Heat-bath dynamics of the 3-state Potts chain

Each site of an infinite chain has one of the colours a, b, c. A configuration's weight has a factor 4 for each pair of equal neighbours and 4 for each a. At rate 1 each site is redrawn given all the others. Bound the generator's gap Δ in equilibrium.

All bounds are rounded outwards (lower ones down, upper ones up). The percentage width comes from the printed bounds, as does the percentage after “at least”, which is rounded down.

Minus the generator is H = Σhᵢ, with projectors hᵢ = 1 − (conditional average over site i). In each context, with a dot for that site, the odds of a:b:c are
64:1:1 in a·a
16:4:1 in a·b b·a
16:1:4 in a·c c·a
4:16:1 in b·b
1:1:1 in b·c c·b
4:1:16 in c·c

Path coupling gives Δ ≥ κ if a one-site difference between two copies always heals faster, by κ, than it spreads. The difference heals at rate 1, and spreads at the total variation by which it shifts a neighbour's law. When the site beyond is a, b, c, that is:
difference | either side | worst total
a/b | 16/77, 4/7, 3/7 | 8/7
a/c | 16/77, 3/7, 4/7 | 8/7
b/c | 1/7, 3/7, 3/7 | 6/7
So κ = 1 − 8/7 = −1/7, which fails.

H² is H plus anticommutators, and only nearby ones can be negative. They obey {hᵢ,hⱼ} ≥ −c(hᵢ + hⱼ), with c the largest canonical correlation below 1 between the two sites, given the rest. The leading cases, one for each nonzero value:
context | joint weights | c²
a··a | [[1024,16,16], [16,4,1], [16,1,4]] | (49x − 1)(5929x − 256) = 0, x = 0.0432
a··b | [[256,64,16], [4,16,1], [4,4,4]] | 52822x² − 8183x + 256 = 0, x = 0.111
b··b | [[16,4,1], [4,16,1], [1,1,1]] | (49x − 4)(49x − 16) = 0, x = 16/49
b··c | [[64,4,16], [16,16,16], [4,1,16]] | 2401x² − 833x + 64 = 0, x = (17 + √33)/98
So c ≤ 4/7: H² ≥ (1 − 2c)H has coefficient −1/7 and fails.

The transfer matrix on a, b, c is [[16,1,1], [4,4,1], [4,1,4]]. From (x − 3)(x² − 21x + 72) = 0 its top eigenvalue is (21 + 3√17)/2, with left vector (1, 0.08558, 0.08558) and right (1, 0.3423, 0.3423). Unrounded, these give P(aa) = 0.906, P(ab) = 0.0194, P(ac) = 0.0194, P(ba) = 0.0194, P(bb) = 0.00663, P(bc) = 0.00166, P(ca) = 0.0194, P(cb) = 0.00166, P(cc) = 0.00663, which add up to 1 before rounding.

Upper bounds. A test function Σₓe^(ikx)uₓ gives Δ ≤ f/S, its Dirichlet form over its variance, per site. Below, [w] is 1 where the string w occurs and 0 elsewhere. For u = [a] at k = 0, f sums probability × rate × |change|² over one direction of each move that contributes: a(b→a)a 0.01357 × 32/33 × 1; a(b→a)b 0.004647 × 16/21 × 1; a(b→a)c 0.001162 × 16/21 × 1; a(c→a)a 0.01357 × 32/33 × 1; a(c→a)b 0.001162 × 16/21 × 1; a(c→a)c 0.004647 × 16/21 × 1; b(b→a)a 0.004647 × 16/21 × 1; b(b→a)b 0.001591 × 4/21 × 1; b(b→a)c 0.0003977 × 1/3 × 1; b(c→a)a 0.001162 × 16/21 × 1; b(c→a)b 0.00009942 × 4/21 × 1; b(c→a)c 0.0003977 × 1/3 × 1; c(b→a)a 0.001162 × 16/21 × 1; c(b→a)b 0.0003977 × 1/3 × 1; c(b→a)c 0.00009942 × 4/21 × 1; c(c→a)a 0.004647 × 16/21 × 1; c(c→a)b 0.0003977 × 1/3 × 1; c(c→a)c 0.001591 × 4/21 × 1. S is the Fourier sum of the covariances at all distances, and both come from unrounded values. The best few distinct bounds from each length of string, with k the best multiple of π/2 or π/3 for each u:
u | mean | covariance at distance 0, 1, … | k | S | f | Δ ≤
[a] | 0.945 | 0.0523, 0.0135, 0.00350 | 0 | 0.0888 | 0.0452 | 0.510
[b] | 0.0277 | 0.0269, 0.00587, 0.00132 | 0 | 0.0421 | 0.0241 | 0.573
[a] − [b] | 0.917 | 0.131, 0.0329, 0.00832 | 0 | 0.2196 | 0.1145 | 0.522
[b] − [c] | 0 | 0.0554, 0.00995, 0.00179 | 0 | 0.0796 | 0.0512 | 0.644
[aa] | 0.906 | 0.0853, 0.0481, 0.0124 | 0 | 0.215 | 0.123 | 0.573
[ab] | 0.0194 | 0.0190, −0.000376, −0.0000972 | 0 | 0.01799 | 0.01617 | 0.899
[aaa] | 0.869 | 0.114, 0.0784, 0.0442 | 0 | 0.390 | 0.243 | 0.624
[aab] | 0.0186 | 0.0182, −0.000345, −0.000345 | 0 | 0.01662 | 0.01533 | 0.923
Optimizing u on 2, 3, 4, 5 sites (6, 18, 54, 162 parameters, 0.08 s) gives Δ ≤ 0.507, 0.499, 0.497, 0.496 at k = 0.

Lower bounds. Let εₘ be the least nonzero level of m consecutive terms with the worst fixed boundary. Terms more than 1 apart commute, so their products are ≥ 0, and ‖h‖ ≤ 1. Squaring the block and adding its translates, as Knabe did, then gives Δ ≥ (mεₘ − 1)/(m − 1). Gosset and Mozgunov's weights j(m + 1 − j) on the terms give (35/32)(ε₅ − 1/7) at m = 5. A semidefinite program also finds a γ for which H² − γH splits into positive m-term pieces and positive distant products, so Δ ≥ γ.
m | largest matrix | εₘ ≥ | that boundary | Knabe | Gosset–Mozgunov | unknowns in the program | γ | seconds
2 | 9 | 3/7 | b…b | none | none | 27 | 0.168 | 0.03
3 | 27 | 0.3494 | b…b | 0.0241 | 0.0686 | 324 | 0.374 | 0.09
4 | 81 | 0.3582 | b…b | 0.144 | 0.188 | 3159 | 0.471 | 9
5 | 243 | 0.3856 | b…b | 0.232 | 0.2655 | – | not run | 0.2

So 0.471 ≤ Δ ≤ 0.496, a width of 5.0% of the upper bound. The level ε₅ ≤ 0.3857, with 9, 25, 32, 25, 9% of its energy on successive terms (averaged over its degenerate states), lies at least 18% below Δ: the ends put it inside the bulk gap.